H₂⁺ in a hard spheroid

Let r₁ and r₂ be the distances from z = −0.25 and z = 0.25 on the axis. An electron is kept to r₁ + r₂ < 1, with ψ = 0 on the boundary and H = −½∇² − 1/r₁ − 1/r₂, in atomic units. Enclose E, the lowest level with L_z = 2, in the 3D continuum.

Bounds are rounded outwards (lower ones down, upper ones up), as are the least and greatest ratios before they are added. Gaps come from the printed numbers.

Removing the wall and merging the charges gives E ≥ −2/9.

With ξ, η = (r₁ ± r₂)/0.5 and ψ = (x + iy)² f(ξ)g(η), 2r₁r₂(H − ε)ψ/ψ = α(ξ) + β(η), where
  αf = (1 − ξ²)f″ − 6ξf′ − (0.125εξ² + ξ)f,
  βg = (η² − 1)g″ + 6ηg′ + 0.125εη²g.
For positive f and g that vanish at the wall, min α + min β ≥ 0 proves E ≥ ε, and max α + max β ≤ 0 proves E ≤ ε, since (H − ε)ψ/ψ then has one sign (Barta). Put ξ = 1 + t in f and η = 1 − 2t in g, with derivatives in t from now on. When a quotient's numerator and denominator are expanded in t^j(1 − t)^(n − j), it is a weighted mean of the ratios of their coefficients.

At ε = 73:
  αf = −(2t + t²)f″ − (6 + 6t)f′ − (81/8 + 19.25t + 9.125t²)f, and a finite α needs f″(1) = −4f′(1),
  f = (1 − t)(7 − 5t − t² + t³) = 7 − 12t + 4t² + 2t³ − t⁴,
  α = (1.125 − 4.125t + 6.5t² + 18.75t³ − (81/8)t⁴ − 9.125t⁵)/(7 − 5t − t² + t³),
  with ratios 1.125/7 ≈ 0.161, 1.5/30 ≈ 0.050, 1.25/49 ≈ 0.026, 24.75/38 ≈ 0.651, 36/14 ≈ 2.571, 3/2 ≈ 1.500.
  βg = −(t − t²)g″ − (3 − 6t)g′ + (9.125 − 36.5t + 36.5t²)g,
  g = 1 + 3t + t² − 8t³ + 4t⁴,
  β = (0.125 + 0.875t + 70.125t² − 288t³ + 509t⁴ − 438t⁵ + 146t⁶)/(1 + 3t + t² − 8t³ + 4t⁴),
  with ratios 0.125/1 ≈ 0.125, 1.625/9 ≈ 0.181, 76.375/31 ≈ 2.464, 3.75/46 ≈ 0.082, 76.375/31 ≈ 2.464, 1.625/9 ≈ 0.181, 0.125/1 ≈ 0.125.
Since 0.02 + 0.08 > 0, E ≥ 73.

At ε = 86:
  αf = −(2t + t²)f″ − (6 + 6t)f′ − (11.75 + 22.5t + 10.75t²)f,
  f = (1 − t)(6 − t − 7t² + 5t³ − t⁴) = 6 − 7t − 6t² + 12t³ − 6t⁴ + t⁵,
  α = (−28.5 + 56.75t − 55.75t² + 13.5t³ + 24.5t⁴ − 31.25t⁵ + 10.75t⁶)/(6 − t − 7t² + 5t³ − t⁴),
  with ratios −28.5/6 ≈ −4.750, −114.25/35 ≈ −3.264, −199.5/78 ≈ −2.558, −212/87 ≈ −2.437, −129.5/52 ≈ −2.490, −52/16 ≈ −3.250, −10/2 ≈ −5.000.
  βg = −(t − t²)g″ − (3 − 6t)g′ + (10.75 − 43t + 43t²)g,
  g = 1 + 3t − 6t³ + 3t⁴,
  β = (1.75 + 7.25t + 4t² − 151.5t³ + 398.25t⁴ − 387t⁵ + 129t⁶)/(1 + 3t − 6t³ + 3t⁴),
  with ratios 1.75/1 ≈ 1.750, 17.75/9 ≈ 1.972, 66.5/30 ≈ 2.217, −28/44 ≈ −0.636, 66.5/30 ≈ 2.217, 17.75/9 ≈ 1.972, 1.75/1 ≈ 1.750.
Since −2.43 + 2.22 < 0, E ≤ 86.

Polynomials fitted to flatten α and β do better, and are checked exactly. Numerical solutions guide the fits and each ε. The ranges are taken at ε ≈ E, and gaps are relative to the rise 79.8 above the free level for charge 2.
degree | range of α | range of β | lower | upper | relative gap | seconds
2 | 18 | 1.6 | 71 | 155 | 1.1 | 0.1
3 | 3.1 | 1.6 | 73 | 111 | 0.48 | 0.2
4 | 0.76 | 0.11 | 77.9 | 81.9 | 0.050 | 0.2
6 | 0.010 | 0.0040 | 79.577 | 79.636 | 7.4e-4 | 0.1
8 | 8.8e-5 | 9.6e-5 | 79.60513 | 79.60588 | 9.4e-6 | 0.2
11 | 1.0e-8 | 1.6e-6 | 79.6055009 | 79.6055074 | 8.1e-8 | 0.2
15 | 9.2e-14 | 1.8e-10 | 79.60550413645 | 79.60550413718 | 9.1e-12 | 0.3
α and β approach the separation constants −1.260 and 1.260 (uncertified).

Varying the wall's ξ:
wall's ξ | lower | upper
1.7 | 126.988279 | 126.988280
2 | 79.605504 | 79.605505
2.4 | 49.444508 | 49.444509
2.8 | 33.760946 | 33.760947